Do the singlet and triplet cross? 6 electrons in 5 orbitals of 2-azabutadiene with its C1–C2 bond stretched to 2.40 Å, and a second shape

2-azabutadiene (C₃H₅N, SMILES C=CN=C, with its heavy atoms numbered from the left), with its C1–C2 bond stretched from 1.33 to 2.40 Å. We keep 6 electrons in 5 localized RHF/6-31G orbitals, and freeze the other 24. Filled in the mean field: 1 = sp(N), 2 = σ(C1–C2), 3 = sp(C1). Empty: 4 = p(C2), 5 = σ*(C1–C2).
H = Σ h_pq E_pq + ½ Σ (pq|rs) (E_pq E_rs − δ_qr E_ps), where E_pq = a†_p↑ a_q↑ + a†_p↓ a_q↓. It is defined by these rounded integrals, in millihartree, with h_pq = h_qp and (pq|rs) = (qp|rs) = (rs|pq). Any others are small, and are set to zero.
h11 = −2169, h22 = −2189, h33 = −1713, h44 = −1895, h55 = −1747, h12 = 22, h13 = 29, h14 = 14, h15 = −14, h23 = −88, h24 = −4, h25 = 62, h34 = −74, h35 = −69, h45 = 12
(11|11) = 698, (11|22) = 280, (11|33) = 166, (11|44) = 371, (11|55) = 187, (22|22) = 568, (22|33) = 302, (22|44) = 469, (22|55) = 376, (33|33) = 516, (33|44) = 262, (33|55) = 467, (44|44) = 536, (44|55) = 300, (55|55) = 569
(12|12) = 5, (13|13) = 3, (14|14) = 63, (23|23) = 13, (24|24) = 50, (25|25) = 83, (34|34) = 44, (35|35) = 30, (45|45) = 11
(11|12) = −6, (11|13) = 11, (11|14) = 122, (11|15) = −13, (11|23) = −3, (11|24) = −10, (11|25) = −47, (11|34) = 45, (11|35) = 8, (22|12) = −3, (22|13) = −14, (22|14) = −55, (22|15) = 5, (22|23) = 15, (22|25) = −93, (22|34) = 45, (22|35) = 21, (22|45) = −6, (33|13) = 7, (33|14) = −24, (33|15) = 9, (33|23) = 17, (33|24) = 13, (33|25) = 68, (33|34) = −80, (33|35) = 13, (33|45) = −8, (44|12) = −6, (44|13) = −16, (44|14) = −46, (44|23) = 9, (44|24) = 3, (44|25) = −93, (44|34) = 68, (44|35) = 14, (44|45) = −7, (55|13) = 3, (55|14) = −29, (55|15) = 12, (55|23) = 12, (55|24) = 5, (55|25) = 74, (55|34) = −58, (55|35) = 14, (55|45) = −8
(12|23) = −5, (12|24) = −14, (12|25) = 3, (12|45) = 6, (13|14) = 10, (13|25) = 8, (13|34) = −7, (14|15) = −5, (14|23) = −4, (14|24) = −5, (14|25) = 15, (14|34) = −9, (15|24) = 5, (15|25) = 3, (15|45) = −3, (23|24) = 16, (23|35) = 12, (23|45) = −10, (24|35) = −5, (24|45) = −19, (25|34) = −47, (35|45) = −7

H′ is for the same electrons at another shape. 2-azabutadiene (C₃H₅N, SMILES C=CN=C, with its heavy atoms numbered from the left), with its C1–C2 bond stretched from 1.33 to 2.90 Å. We keep 6 electrons in 5 localized RHF/6-31G orbitals, and freeze the other 24. Filled in the mean field: 1 = sp(N), 2 = sp(C2), 3 = p(C1). Empty: 4 = p(C2), 5 = p′(C1).
H′ has the same form, plus the constant −401 for the change in the energy of the nuclei and frozen electrons:
h11 = −2088, h22 = −2066, h33 = −1510, h44 = −1837, h55 = −1634, h12 = 38, h13 = 7, h14 = 7, h15 = −4, h23 = 14, h24 = 15, h25 = 38, h34 = −23, h35 = 23, h45 = −5
(11|11) = 698, (11|22) = 281, (11|33) = 132, (11|44) = 373, (11|55) = 152, (22|22) = 608, (22|33) = 221, (22|44) = 502, (22|55) = 278, (33|33) = 540, (33|44) = 175, (33|55) = 508, (44|44) = 571, (44|55) = 215, (55|55) = 613
(12|12) = 6, (14|14) = 57, (24|24) = 62, (25|25) = 34, (34|34) = 3, (35|35) = 32, (45|45) = 3
(11|12) = −8, (11|13) = 3, (11|14) = 115, (11|15) = −19, (11|24) = −6, (11|25) = −31, (11|34) = 12, (11|35) = −3, (11|45) = −3, (22|12) = −5, (22|13) = −4, (22|14) = −58, (22|25) = −79, (22|34) = 16, (22|35) = −6, (33|12) = 3, (33|14) = −11, (33|15) = 11, (33|25) = 54, (33|34) = −26, (33|35) = −4, (44|12) = −6, (44|13) = −4, (44|14) = −48, (44|15) = −4, (44|24) = −5, (44|25) = −72, (44|34) = 21, (44|35) = −4, (55|12) = 3, (55|14) = −16, (55|15) = 14, (55|25) = 63, (55|34) = −21, (55|35) = −5
(12|24) = −15, (12|45) = 3, (14|15) = −5, (14|25) = 11, (15|24) = 3, (15|25) = 3, (23|24) = 5, (23|35) = 7, (24|45) = −14, (25|34) = −8

Do the lowest singlet and triplet levels change places between the two shapes? Prove the answer. The answer is for these Hamiltonians, not the real molecule. The exact low levels and their states were computed first, by diagonalization. No proof relies on them, but they were used to pose the problem, and help to choose where to start, which bounds to try or keep and when to stop. A ket such as |22u0d⟩ is the normalized, spin-adapted configuration with those occupations n1, n2, …, where u and d are single electrons that raise and lower the running spin by ½ (Condon–Shortley phases, creators in orbital order). Numbers are shown rounded, so 0.00 need not be exactly zero, and bounds are rounded outwards. Any number whose inputs aren't all shown comes from unrounded values, and a list of the lowest or largest may stop within a tie.

Setting up
¹E₁ ≤ ¹E₂ ≤ … are the levels of H on the 50 singlet configurations of 6 electrons.
Measure energies from ⟨22200|H|22200⟩ = 2h11 + 2h22 + 2h33 + (11|11) + (22|22) + (33|33) + 4(11|22) + 4(11|33) + 4(22|33) − 2(12|12) − 2(13|13) − 2(23|23) = −2·2169 − 2·2189 − 2·1713 + 698 + 568 + 516 + 4·280 + 4·166 + 4·302 − 2·5 − 2·3 − 2·13 = −7410. The mean field of |22200⟩, F_pq = h_pq + Σ_r n_r [(pq|rr) − ½(pr|rq)], has F11 = −587, F22 = −475, F33 = −277, F44 = 152, F55 = 200, F12 = 13, F13 = 24, F23 = −62 and F45 = −11, with the rest at most 2 in size.
The lowest diagonal energies:
  |22200⟩ at 0
  ⟨22u0d|H|22u0d⟩ = F55 − F33 − (33|55) + 2(35|35) = 200 + 277 − 467 + 2·30 = 70 (sp(C1) → σ*)
  |22002⟩ at 231
³E₁ ≤ ³E₂ ≤ … are the levels of H on the 45 triplet configurations of 6 electrons.
The lowest diagonal energies:
  ⟨22u0u|H|22u0u⟩ = F55 − F33 − (33|55) = 200 + 277 − 467 = 10
  |2u2u0⟩ at 158, |22uu0⟩ at 167, |2uduu⟩ at 237.5
¹E′₁ ≤ ¹E′₂ ≤ … are the levels of H′ on the 50 singlet configurations of 6 electrons. In the working for a level of H′, every H and integral refers to H′. The mean field of |2udud⟩ in H′ has F11 = −483.5, F22 = −253, F33 = −89.5, F44 = −4.5, F55 = −57, F12 = 26, F14 = 20.5, F15 = −9, F23 = 14, F25 = −46.5 and F34 = −9, with the rest at most 6 in size.
The lowest diagonal energies:
  ⟨22u0d|H′|22u0d⟩ = 133.5 + F22 − F44 + ½(22|22) + ½(44|44) − (22|44) + ½(24|24) + 1.5(35|35) − 1.5(45|45) = 133.5 − 253 + 4.5 + ½·608 + ½·571 − 502 + ½·62 + 1.5·32 − 1.5·3 = 47 (p(C2) → sp(C2))
  |22200⟩ at 51, |22002⟩ at 116
³E′₁ ≤ ³E′₂ ≤ … are the levels of H′ on the 45 triplet configurations of 6 electrons.
The lowest diagonal energies:
  ⟨22u0u|H′|22u0u⟩ = 133.5 + F22 − F44 + ½(22|22) + ½(44|44) − (22|44) + ½(24|24) − ½(35|35) − 1.5(45|45) = 133.5 − 253 + 4.5 + ½·608 + ½·571 − 502 + ½·62 − ½·32 − 1.5·3 = −17
  |2uduu⟩ at 127.5, |2u2u0⟩ at 150, |2uuud⟩ at 154

Second-order estimates
A configuration with coupling r that lies Δ higher should lower a state by the gain √(Δ²/4 + r²) − Δ/2 ≈ r²/Δ. Summed gains steer the work but prove nothing:
  ¹E₁ from |22200⟩: 0 − 12.3 for |2uudd⟩ (r = −72.7, Δ = 418.5) − 10 for |2udud⟩ (r = 52, Δ = 259.5) − 20.5 for the rest = −43
  ³E₁ from |22u0u⟩: 10 − 8.4 for |2u20u⟩ (r = 50, Δ = 289) − 5.3 for |2u0u2⟩ (r = −47, Δ = 410) − 14.8 for the rest = −18.5
  ¹E′₁ from |2udud⟩: 133.5 − 86.6 for |22u0d⟩ (r = −2.1, Δ = −86.5) − 83 for |22200⟩ (r = 8, Δ = −82.5) − 83 for the rest = −119
  ³E′₁ from |22u0u⟩: −17 − 7.6 for |20u2u⟩ (r = 62, Δ = 497) − 2.4 for |02u2u⟩ (r = 57, Δ = 1353) − 2.3 for the rest = −29

So try to prove ³E₁ − ¹E₁ > 0, which takes a lower bound on ³E₁ and an upper bound on ¹E₁.

A trial state for ¹E₁
Let ψ be the normalized lowest state in a trial space of selected configurations, with the mean μ (an upper bound), the residual r = (H − μ)ψ and the variance σ² = |r|². Select |22200⟩. Then μ = 0.0 and σ² = 25200. Each addition cancels its share of σ², but brings new residuals.
Candidates to add:
  |22020⟩: r = 44, Δ = 950, gain 2.0, share 8%
  |22002⟩: r = 30, Δ = 231, gain 3.8, share 4%
  |2uudd⟩ (σ sp(C1) → p(C2) σ*): r = −73, Δ = 418.5, gain 12, share 21%
  |2udud⟩: r = 52, Δ = 259.5, gain 10, share 11%
  |20220⟩ (σ² → p(C2)²): r = 50, Δ = 582, gain 4.3, share 10%
  |20202⟩ (σ² → σ*²): r = 83, Δ = 1149, gain 6.0, share 27%
  |02220⟩ (sp(N)² → p(C2)²): r = 63, Δ = 1354, gain 2.9, share 16%
This step's goal is to bring the upper bound on ¹E₁ below −34.4. Steps of up to six configurations were tried, but the best of each size falls short of that, so settle for a smaller one. Add all but |22020⟩ and |02220⟩, the best five of these for μ. Then μ = −31.46 and σ² = 9930. Choosing by share gives μ = −30.2, σ² = 7140.
Candidates to add:
  |22ud0⟩: r = −0.1361·160.4 − 0.1591·136.5 + 0.0835·22.6 + 0.121·9.9 = −40.5, Δ = 286, gain 5.6, share 16.5%
  |2u20d⟩: r = −0.16·89 − 0.14·98 − 0.053·235 + 0.084·27 + … = −37, Δ = 496, gain 2.7, share 14%
  |02220⟩: r = 0.965·63 − 0.084·5 = 60.4, Δ = 1385, gain 2.6, share 37%
Add |22ud0⟩, the best one of these for μ. Then μ = −39.86 and σ² = 15100. Instead, |2u20d⟩ gives μ = −34.7, σ² = 9970; |02220⟩ gives μ = −34.1, σ² = 6190. Onsager's argument, a short sum of squares and a polynomial in the occupations were tried for a direct bound on ³E₁, without success.

A lower bound on ³E₃
A short sum of squares and the bootstrap with a penalty were tried first, without success. Bounds on ³E₂, ³E₃, ³E₄ and ³E₅ were sought with six model spaces from a greedy search, and the one below was picked for a wide gap, favouring fewer states to follow. Gershgorin's theorem, with positive weights w, comes from a square (w_g c_f ± w_f c_g)² in the amplitudes of each two coupled configurations. Outside a chosen model space, it puts H above the diagonal matrix G_f = H_ff − R_f/w_f, with R_f = Σ |H_fg| w_g over the others outside. If the model space has m configurations, then by min-max level m + 1 is at least the lowest row G_f.
Take |22u0u⟩ and |22uu0⟩ as the model space. Equal weights give:
  |2u2u0⟩: 158 − (47 to |20u2u⟩ + 39 to |2uu20⟩ + 30 to |2u0u2⟩ + 116 to 18 others) = −74
  |2uduu⟩: 237.5 − (82 to |220uu⟩ + 79.2 to |2u20u⟩ + 79.2 to |202uu⟩ + 269.7 to 24 others) = −273
  |u2udu⟩: 554 − (211 to |02u2u⟩ + 111 to |u220u⟩ + 61 to |u202u⟩ + 383 to 29 others) = −212
The other 40 rows are at least −198. So ³E₃ ≥ −273. No weights can lift every row above a configuration's second-order energy, the lowest root of t = H_ff − Σ H_fg²/(H_gg − t), since each neighbour g needs w_g ≥ |H_fg| w_f/(H_gg − t). The lowest root, for |2uduu⟩, is t = 237.5 − 79²/(299 − t) − 82²/(327 − t) − 79²/(602 − t) − … = 128. The true limit for weights is 35 (computed), the lowest level outside the model space if every coupling is made negative. To reach a target t, start at w = 1 and keep raising each weight to the first whole number above R_f/(H_ff − t).
Take the target t = 30, which bisection finds to be the highest multiple of 5 that weights of up to 99 reach. 13 rows fall short, the worst needing 232/128 = 1.8 for |2u2u0⟩, 510/207.5 = 2.5 for |2uduu⟩ and 435/269 = 1.6 for |2u20u⟩. The weights settle at 81 for |2uduu⟩; 59 for |2u20u⟩; 52 for |2uudu⟩ and |220uu⟩; 41 for |2u2u0⟩; 35 for |2uuud⟩; 34 for |2u0u2⟩; 2 to 22 for 36 more. For example:
  |2uduu⟩: 237.5 − (79.2·59 to |2u20u⟩ + 82·52 to |220uu⟩ + 7679 to 25 others)/81 = 32
  |2u20u⟩: 299 − (79·81 to |2uduu⟩ + 104·52 to |2uudu⟩ + 3929 to 20 others)/59 = 32
So ³E₃ ≥ 30.

Trial states for ³E₁
The eigenvalues θ₁ ≤ θ₂ ≤ … of H in a trial space of selected configurations (Ritz values) bound the levels from above. Their unit vectors φ_k, with the largest coefficient positive, have residuals r_k = (H − θ_k)φ_k outside that space. Select |22u0u⟩ and |22uu0⟩, and follow two states. Their matrix's lower triangle:
  |22u0u⟩: 10
  |22uu0⟩: −3, 167
Then θ = (9.94, 167.1) and |r|² = (14800, 55100). Here φ₁ = 1.00|22u0u⟩ + 0.02|22uu0⟩; φ₂ = 1.00|22uu0⟩ − 0.02|22u0u⟩. Lehmann's bound is Temple's for m states at once. If level m + 1 is at least β > θ_m, then levels 1 to m are at least the eigenvalues, in order, of the matrix L_kl = θ_k δ_kl − r_k·r_l/√((β − θ_k)(β − θ_l)). With β = 30, which isn't above θ₂, there's no bound yet.
Large residuals:
  |2uuud⟩: H_ff = 273, r₁ = −3.3, r₂ = −1.00·173 = −173
  |2uduu⟩: H_ff = 237.5, r₁ = 2.1, r₂ = −1.00·110 − 0.019·4.2 = −110
  |20uu2⟩: H_ff = 704, r₁ = 1.6, r₂ = 1.00·83 = 83
  |02u2u⟩: H_ff = 1428, r₁ = 1.00·63 + 0.019·5 = 63, r₂ = 3.8
This step's goal is to get any lower bound on ³E₁. Steps of one configuration were tried first, but the best falls short of that. Add |2uuud⟩ and |2uduu⟩, the best two of these for the lower bound on ³E₁. Then θ = (9.8, 18.9) and |r|² = (15200, 14000). With β = 30, L11 = 9.77 − 15170/20.23 = −740, L22 = 18.9 − 14020/11.1 = −1244 and L12 = −2100/√(20.23·11.1) = −140. Its eigenvalues give ³E₁ ≥ −1290 and ³E₂ ≥ −704.

Now ³E₁ − ¹E₁ ≥ −1290 + 39.8 = −1250.2. To second order ³E₁ ≈ −20 and ¹E₁ ≈ −60, which are 1270 and 20 from their bounds.

Improving the trial states for ³E₁
Large residuals:
  |220uu⟩: H_ff = 327, r₁ = 27, r₂ = −31
  |2u2u0⟩: H_ff = 158, r₁ = 16, r₂ = 43
  |2u20u⟩: H_ff = 299, r₁ = 53, r₂ = 30
  |2u02u⟩: H_ff = 637, r₁ = −2.1, r₂ = −25
  |202uu⟩: H_ff = 602, r₁ = −17, r₂ = −22
  |20uu2⟩: H_ff = 704, r₁ = 11, r₂ = 87
  |uu2ud⟩: H_ff = 700, r₁ = 2.3, r₂ = 17
  |02u2u⟩: H_ff = 1428, r₁ = 63, r₂ = −3.8
This step's goal is to lift the lower bound on ³E₁ above −9. Steps of up to six configurations were tried, but the best of each size falls short of that, so settle for a smaller one. Add all but |2u2u0⟩, |2u02u⟩ and |uu2ud⟩, the best five of these for the lower bound on ³E₁. Then θ = (−8.6, 3.0) and |r|² = (7350, 4210). With β = 30, L11 = −8.57 − 7353/38.57 = −199.2, L22 = 3.0 − 4210/27.0 = −153 and L12 = 798/√(38.57·27.0) = 25. Its eigenvalues give ³E₁ ≥ −211 and ³E₂ ≥ −143. Choosing by |r₂| gives θ = (−17.0, 2.1), |r|² = (4870, 8280), ³E₁ ≥ −356.

Now ³E₁ − ¹E₁ ≥ −211 + 39.8 = −171.2. To second order ³E₁ ≈ −27 and ¹E₁ ≈ −60, which are 184 and 20 from their bounds.

Improving the trial states for ³E₁
The largest |r| are 42 on |20u2u⟩, 34 on |2u2u0⟩ and 29 on |2u0u2⟩. Totals above each cut:
  above 20: six configurations, gain 16, 8.2, share 78%, 61%
  above 10: 15 configurations, gain 18, 10, share 94%, 90%
  above 5: 22 configurations, gain 18, 11, share 99%, 98%
  above 2: 32 configurations, gain 18, 11, share 99.98%, 99.8%
Here the gains are second-order estimates, and the shares are parts of |r|², for each state in turn. This step's goal is to lift the lower bound on ³E₁ above −35.1. Of the cuts on |r| that were tried (30, 20, 10 and 5), take the highest that meets the goal. Add all above 5, and then any whose new residuals are above it, which takes the trial space from nine to 32 configurations. Then θ = (−28.95, −7.36) and |r|² = (91.9, 89.5). With β = 30, L11 = −28.952 − 91.9/58.95 = −30.511, L22 = −7.362 − 89.54/37.36 = −9.759 and L12 = 29.85/√(58.95·37.36) = 0.64. Its eigenvalues give ³E₁ ≥ −30.54 and ³E₂ ≥ −9.74.

Hence ³E₁ − ¹E₁ ≥ −30.54 + 39.8 = 9.26, which is above 0. At the first shape the singlet is lower.

So try to prove ³E′₁ − ¹E′₁ > 0, which takes a lower bound on ³E′₁ and an upper bound on ¹E′₁.

A trial state for ¹E′₁
Select |2udud⟩. Then μ = 133.5 and σ² = 18300.
Candidates to add:
  |22200⟩: r = 8, Δ = −82.5, gain 83, share 0.35%
  |22ud0⟩ (p′(C1) → sp(C2)): r = 105.4, Δ = 153.5, gain 54, share 61%
  |22u0d⟩: r = −2.1, Δ = −86.5, gain 87, share 0.02%
  |2uudd⟩: r = 49, Δ = 125, gain 17, share 13%
  |20ud2⟩ (sp(C2) → p′(C1)): r = −40, Δ = 545.5, gain 2.9, share 9%
This step's goal is to bring the upper bound on ¹E′₁ below −87.7. Steps of up to five configurations were tried, but the best of each size falls short of that, so settle for a smaller one. Add |22ud0⟩, |2uudd⟩ and |20ud2⟩, the best three of these for μ. Then μ = 22.71 and σ² = 4500. Choosing by gain gives μ = 46.3, σ² = 8090.

To second order, ¹E′₁ ≈ 10. So try instead to prove ³E′₁ − ¹E′₁ < 0, which takes an upper bound on ³E′₁ and a lower bound on ¹E′₁.

A trial state for ³E′₁
Select |22u0u⟩. Then μ = −17.0 and σ² = 8170. Onsager's argument, a short sum of squares and a polynomial in the occupations were tried for a direct bound on ¹E′₁, without success.

A lower bound on ¹E′₄
Onsager's argument, a short sum of squares and the bootstrap with a penalty were tried first, but gave no gap wide enough to keep. Bounds on ¹E′₂, ¹E′₃, ¹E′₄ and ¹E′₅ were sought with six model spaces from a greedy search, and the one below was picked for a wide gap, favouring fewer states to follow.
Take |2udud⟩, |22200⟩ and |22u0d⟩ as the model space. Equal weights give:
  |22002⟩: 116 − (62 to |20022⟩ + 57 to |02022⟩ + 20 to |2ud02⟩ + 71 to 8 others) = −94
  |2uudd⟩: 258.5 − (131 to |22ud0⟩ + 37 to |2u20d⟩ + 20.5 to |u2udd⟩ + 138 to 17 others) = −68
  |22ud0⟩: 287 − (131 to |2uudd⟩ + 69.3 to |22020⟩ + 38 to |u2d20⟩ + 152 to 14 others) = −103.3
The other 44 rows are at least −82. So ¹E′₄ ≥ −104. The lowest root, for |22002⟩, is t = 116 − 62²/(613 − t) − 57²/(1509 − t) − 20²/(455 − t) − … = 103. The true limit for weights is 93 (computed).
Take the target t = 85, which bisection finds to be the highest multiple of 5 that weights of up to 99 reach. Eight rows fall short, the worst needing 210/31 = 6.8 for |22002⟩, 327/173.5 = 1.9 for |2uudd⟩ and 390/202 = 1.9 for |22ud0⟩. The weights settle at 32 for |22002⟩; 18 for |2uudd⟩; 17 for |22ud0⟩; 7 for |20022⟩ and |2u02d⟩; 6 for |2u20d⟩; 5 for |u2udd⟩; 2 to 4 for 25 more; 1 elsewhere. For example:
  |22002⟩: 116 − (62·7 to |20022⟩ + 20·7 to |2u02d⟩ + 396 to 9 others)/32 = 86
  |2uudd⟩: 258.5 − (131·17 to |22ud0⟩ + 37·6 to |2u20d⟩ + 626 to 18 others)/18 = 88
So ¹E′₄ ≥ 85.

Trial states for ¹E′₁
Select |2udud⟩, |22200⟩, |22u0d⟩, |22ud0⟩, |2uudd⟩ and |20ud2⟩, and follow three states. Their matrix's lower triangle:
  |2udud⟩: 133.5
  |22200⟩: 8, 51
  |22u0d⟩: −2.1, 1.4, 47
  |22ud0⟩: 105.36, 2.8, −6, 287
  |2uudd⟩: 49.36, −13.86, −3.7, −131.05, 258.5
  |20ud2⟩: −39.6, 0, 0, 34, 17, 679
Then θ = (18.95, 46.3, 54.8) and |r|² = (4900, 8080, 9060). Here φ₁ = 0.68|2udud⟩ − 0.49|22ud0⟩ − 0.43|2uudd⟩ − 0.31|22200⟩ + …; φ₂ = 0.95|22u0d⟩ − 0.30|22200⟩ + 0.03|22ud0⟩ + 0.02|2udud⟩ + …; φ₃ = 0.90|22200⟩ + 0.29|22u0d⟩ + 0.24|2udud⟩ − 0.18|22ud0⟩ + …. With β = 85, L11 = 19.0 − 4900/66.0 = −55, L22 = 46.32 − 8080/38.68 = −162.6, L33 = 54.8 − 9060/30.2 = −245, L12 = 582/√(66.0·38.68) = 12, L13 = 1580/√(66.0·30.2) = 35 and L23 = 723/√(38.68·30.2) = 21. Its eigenvalues give ¹E′₁ ≥ −256, ¹E′₂ ≥ −161 and ¹E′₃ ≥ −47.

Now ³E′₁ − ¹E′₁ ≤ −17 + 256 = 239. To second order ³E′₁ ≈ −29 and ¹E′₁ ≈ 9, which are 12 and 265 from their bounds.

Improving the trial states for ¹E′₁
The largest |r| are 59 on |20u2d⟩, 57 on |20220⟩ and 54 on |02u2d⟩. Totals above each cut:
  above 30: six configurations, gain 5.0, 10, 10, share 53%, 91%, 83%
  above 20: nine configurations, gain 7.5, 12, 22, share 75%, 93%, 93%
  above 10: 17 configurations, gain 9.3, 13, 23, share 93%, 97%, 98%
  above 5: 27 configurations, gain 9.8, 13, 23, share 99.4%, 99.6%, 99.7%
This step's goal is to lift the lower bound on ¹E′₁ above 0.67. Of the cuts on |r| that were tried (50, 30, 20 and 10), take the highest that meets the goal. Add all above 10, and then any whose new residuals are above it, which takes the trial space from six to 25 configurations. Then θ = (8.4, 28.9, 37.0) and |r|² = (430, 346, 349). With β = 85, L11 = 8.4 − 430/76.6 = 2.8, L22 = 28.9 − 346/56.1 = 22.73, L33 = 37.0 − 349/48.0 = 29.7, L12 = −53.4/√(76.6·56.1) = −0.81, L13 = −10.9/√(76.6·48.0) = −0.18 and L23 = −55.6/√(56.1·48.0) = −1.07. Its eigenvalues give ¹E′₁ ≥ 2.7, ¹E′₂ ≥ 22.6 and ¹E′₃ ≥ 29.8.

Hence ³E′₁ − ¹E′₁ ≤ −17 − 2.7 = −19.7, which is below 0. The bootstrap bounds an operator from below by writing it, at fixed electron number and spin, as a constant plus spin-summed squares |O|² = O†O of combinations of aa, a†a† or a†a (the P, Q and G conditions). Its certificates are checked exactly but not printed. The bootstrap of H′ itself was also solved along the way, and gives the unused bound ¹E′₁ ≥ −2, which would have been enough without a gap above ¹E′₁. At the second shape the triplet is lower. So they change places.